Pairing the squares of a quadratic Hamiltonian

A particle in the plane has coordinates x, y and momenta p, q, with [x, p] = [y, q] = i. Find the lowest energy E₀ of H = (−4y + p + q)² + q² + (2x − 2y)² + (3x + 3y)².

E₀ is rounded down, and the product state's energy is rounded up. Percentages come from the rounded numbers as printed.

Number the squared operators in order, with [Lⱼ, Lₖ] = icⱼₖ. Then Lⱼ² + Lₖ² ≥ |cⱼₖ|, the difference being (Lⱼ ± iLₖ)†(Lⱼ ± iLₖ). The pairings give
  c₁₂ = −4 and c₃₄ = 0: H ≥ 4
  c₁₃ = −2 + 2 = 0 and c₄₂ = 3: H ≥ 3
  c₁₄ = −3 − 3 = −6 and c₂₃ = 2: H ≥ 8

Rotating L₂, L₃ and L₄ keeps H, and turns the first pairing's bound into n·(e ± b) for any unit vector n, where e and b are the two columns above. A rotation of all four makes two pairs that commute with each other, so the best n is sharp. Here e + b = (−4, 3, −4) and e − b = (−4, −3, −8), with squared lengths 41 and 89. So E₀ = √89 > 9.433.

With symmetrized products, H = 13x² + 10xy + 29y² − 8yp − 8yq + p² + 2pq + 2q². The best centred product state has √(13·1) + √(29·2 − 4²) = √13 + √42 < 10.087, which is 6.9% too high, while the best plain pairing, 8, is 15% too low.